Anderson's cluster bound for the Ising model in a tilted field on the infinite triangular lattice

Each site is bonded to its six nearest neighbours. With Pauli matrices, H = Σ J ZᵢZⱼ − Σ h Xᵢ − Σ b Zᵢ. Enclose the ground-state energy per site, e₀, for
  J = −1; h = 9; b = 2

Bounds are rounded outwards (lower ones down, upper ones up). Percentages come from the rounded numbers as printed.

The lattice contains two triangles that share a side, with bonds 1–2, 1–3, 2–3, 2–4, 3–4. Let K be the same model on this cluster, with J = −6; h = 18 on sites 1, 4 and 27 elsewhere; b = 4 on sites 1, 4 and 6 elsewhere. Its couplings total ΣJ = −30, Σh = 90, Σb = 20, which is what H has for 10 sites, counting half of each bond at a site. The lattice's symmetries reach every site and every bond, so all copies of K add up to a multiple of H. Hence e₀ is at least K's lowest level divided by that number of sites.

No off-diagonal element is positive, so by Perron–Frobenius some ground state is nonnegative and has every symmetry. Up to the site permutations (1 4) and (2 3), the amplitudes (with their weights) are ψ₁ on ↑↑↑↑ (1), ψ₂ on ↓↑↑↑ (2), ψ₃ on ↑↓↑↑ (2), ψ₄ on ↓↓↑↑ (4), ψ₅ on ↓↑↑↓ (1), ψ₆ on ↑↓↓↑ (1), ψ₇ on ↓↓↓↑ (2), ψ₈ on ↓↓↑↓ (2), ψ₉ on ↓↓↓↓ (1). The weight w counts the configurations that share an amplitude. K is symmetric for the squared norm Σ wψ², and ⟨K⟩ = Σ wψ(Kψ)/Σ wψ². On the amplitudes, K acts as
  (Kψ)₁ = −50ψ₁ − 36ψ₂ − 54ψ₃
  (Kψ)₂ = −18ψ₁ − 18ψ₂ − 54ψ₄ − 18ψ₅
  (Kψ)₃ = −27ψ₁ − 2ψ₃ − 36ψ₄ − 27ψ₆
  (Kψ)₄ = −27ψ₂ − 18ψ₃ + 6ψ₄ − 27ψ₇ − 18ψ₈
  (Kψ)₅ = −36ψ₂ + 14ψ₅ − 54ψ₈
  (Kψ)₆ = −54ψ₃ + 22ψ₆ − 36ψ₇
  (Kψ)₇ = −54ψ₄ − 18ψ₆ + 6ψ₇ − 18ψ₉
  (Kψ)₈ = −36ψ₄ − 27ψ₅ + 14ψ₈ − 27ψ₉
  (Kψ)₉ = −36ψ₇ − 54ψ₈ − 10ψ₉
For any positive ψ, the lowest level is a weighted average of the entry-by-entry ratios Kψ/ψ, as the overlap of ψ with that nonnegative ground state shows. So the least ratio is a lower bound (Barta). ψ = (86, 47, 44, 31, 27, 28, 26, 23, 25) gives Kψ = (−8368, −4554, −4282, −2991, −2556, −2696, −2472, −2198, −2428), so e₀ ≥ (−2141/22)/10 = −2141/220 ≥ −9.7319.

For an upper bound, give every site the unnormalized amplitudes (5, 3) on ↑, ↓, with ⟨Z⟩ = 8/17 and ⟨X⟩ = 15/17. With 3 bonds per site, e₀ ≤ −3·(8/17)·(8/17) − 9·(15/17) − 2·(8/17) = −2759/289 ≤ −9.5467.

Hence −9.7319 ≤ e₀ ≤ −9.5467, a gap of 1.9% of the trial energy's depth below the spectrum's mean (at 0).